TE gap above band 4 of a rectangular photonic crystal of round holes, with plane group pg

Light in the plane of an infinite crystal obeys −∇·(∇H/ε) = (2πν)² H, for the field perpendicular to the plane, where ν is 1 over the vacuum wavelength. The cell is spanned by perpendicular vectors of lengths 1 and 1.5. With centres in fractional coordinates, ε = 1 in discs of radius 0.23 centred at (0, 0.35) and (0, 0.85); ε = 1 in discs of radius 0.18 centred at (0.45, 0.05) and (0.55, 0.55); and ε = 16 elsewhere. Bound max ν₄(k) and min ν₅(k) over the Brillouin zone.

Bounds, including that on |k|, are rounded outwards (lower ones down, upper ones up). So are the percentages that bound gap/midgap, which come from the printed bounds on ν.

Wave vectors are listed in the reciprocal basis, so exp(2πi G·r) is periodic for integers G = (h, j), and |G|² = h² + (4/9)j². The discs fill f = 2×π×0.23²/1.5 ≈ 0.2216 and 2×π×0.18²/1.5 ≈ 0.1357 of the cell. So 1/ε has mean 0.3975 and Fourier coefficients (15/16) × Σ f F S, where F = 2J₁(x)/x at x = 2π|G| × radius, and S is the mean of exp(−2πi G·r) over the centres. These are the first few, with each entry calculated from unrounded values:

G | G² | x | F | S | coefficient
(0, 1) | 4/9 | 0.96, 0.75 | 0.888, 0.931 | 0, 0 | 0
(1, 0) | 1 | 1.45, 1.13 | 0.761, 0.848 | 1, −0.951 | 0.0554
(1, 1) | 13/9 | 1.74, 1.36 | 0.667, 0.786 | 0, −0.095 − 0.294i | −0.0096 − 0.0294i
(0, 2) | 16/9 | 1.93, 1.51 | 0.602, 0.741 | −0.309 + 0.951i, 0.809 − 0.588i | 0.0376 + 0.0636i
(1, 2) | 25/9 | 2.41, 1.88 | 0.430, 0.617 | −0.309 + 0.951i, −0.769 + 0.559i | −0.0880 + 0.1289i
(2, 0) | 4 | 2.89, 2.26 | 0.262, 0.483 | 1, 0.809 | 0.1042
(0, 3) | 4 | 2.89, 2.26 | 0.262, 0.483 | 0, 0 | 0

Write [g] for a function's matrix in the kept plane waves. Ritz's method, with [1/ε], gives upper bounds. By Cauchy–Schwarz, multiplication by a positive g is at least the operator that is [1/g]⁻¹ on those waves and 0 on the rest. Apply that to g = 1/ε − 1/c, with a constant c > 16. The omitted waves then decouple and see ε = c. So replacing [1/ε] by 1/c + [1/g]⁻¹ gives lower bounds, so long as each omitted wave has |k + G|² ≥ cν².

Symmetry and time reversal leave 1/4 of the zone, a quadrilateral with corners Γ = (0, 0), Y = (0, 1/2), X = (1/2, 0) and S = (1/2, 1/2). There |k| ≤ 0.601, so c = (least omitted |G| − 0.601)²/0.4², rounded down, serves up to ν = 0.4. The usual inverse rule, [ε]⁻¹, is the limit c → ∞, which has no such guarantee. Where a coarse search puts the edges:

waves | next G² | c | ν₄ at (0, 3/8) | ν₅ at X | ν₅ by the inverse rule | time
19 | 40/9 | 14.1 | ≤ 0.514, no lower bound | ≤ 0.561, no lower bound | 0.309 | 4 ms
61 | 13 | 56.4 | [0.292, 0.369] | [0.323, 0.415] | 0.330 | 13 ms
199 | 388/9 | 222 | [0.296, 0.318] | [0.331, 0.368] | 0.333 | 0.1 s
599 | 128 | 717 | [0.296, 0.308] | [0.333, 0.355] | 0.334 | 1.9 s

With 599 waves, the symmetry points and corners have:

k | vacuum ν² | ν₄ | ν₅
Γ | 0, 4/9 (×2), 1 (×2) | [0.292, 0.305] | [0.377, 0.396]
Y | 1/9 (×2), 1 (×2), 10/9 (×4) | [0.295, 0.306] | [0.367, 0.388]
X | 1/4 (×2), 25/36 (×4) | [0.240, 0.250] | [0.333, 0.355]
S | 13/36 (×4), 5/4 (×4) | [0.210, 0.222] | [0.376, 0.395]

The quadratic form is convex in k. So on a triangle, the top Ritz value in the centre's four lowest states is greatest at a corner, and bounds ν₄ from above. Five triangles give ν₄ ≤ 0.366:

corners | its ν there
Γ, Y, (1/4, 1/4) | 0.335, 0.344, 0.304
Γ, X, (1/4, 1/4) | 0.366, 0.311, 0.287
(1/4, 1/4), Y, (1/4, 1/2) | 0.291, 0.345, 0.290
(1/4, 1/4), (1/4, 1/2), S | 0.298, 0.284, 0.250
(1/4, 1/4), X, S | 0.299, 0.291, 0.262

For ν₅, take the lower-bound form, replace it by its tangent in k at the centre, and add a large penalty, of rank four, on its own four lowest states there. The least eigenvalue is then at most ν₅², and concave in k, so it's least at a corner. Five triangles give ν₅ ≥ 0.319:

corners | its ν there
Γ, Y, S | 0.343, 0.351, 0.323
Γ, (1/4, 0), (1/4, 1/4) | 0.366, 0.351, 0.339
(1/4, 0), X, (1/4, 1/4) | 0.350, 0.319, 0.347
(1/4, 1/4), X, (1/2, 1/4) | 0.345, 0.323, 0.343
(1/4, 1/4), (1/2, 1/4), S | 0.337, 0.344, 0.370

Now bisect the worst cell repeatedly, each half keeping its parent's bound if that is better.

triangles | max ν₄ ≤ | min ν₅ ≥ | gap/midgap ≥ | time
2 + 2 | 0.397 | 0.315 | not proved | 2.4 s
5 + 5 | 0.366 | 0.319 | not proved | 7.9 s
20 + 20 | 0.315 | 0.333 | 5.5% | 33 s
80 + 20 | 0.308 | 0.333 | 7.8% | 51 s

So 0.308 < ν < 0.333 has no TE mode. Conversely ν₄ ≥ 0.296 at (0, 3/8) and ν₅ ≤ 0.355 at X, which encloses both edges and limits the ratio to 18.2%. Before rounding, the cutoff's uncertainty in those two levels makes up nearly all of the enclosures' combined width. The Ritz states of ν₄ at Y and ν₅ at X hold 94% and 82% of their electric energy where ε = 16.

With 293 waves and other sizes:

radius | max ν₄ | min ν₅
0.2, 0.15 | [0.279, 0.290] | [0.293, 0.316]
0.22, 0.17 | [0.285, 0.304] | [0.318, 0.346]
0.24, 0.19 | [0.301, 0.327] | [0.347, 0.382]
0.26, 0.21 | [0.324, 0.373] | [0.383, 0.423]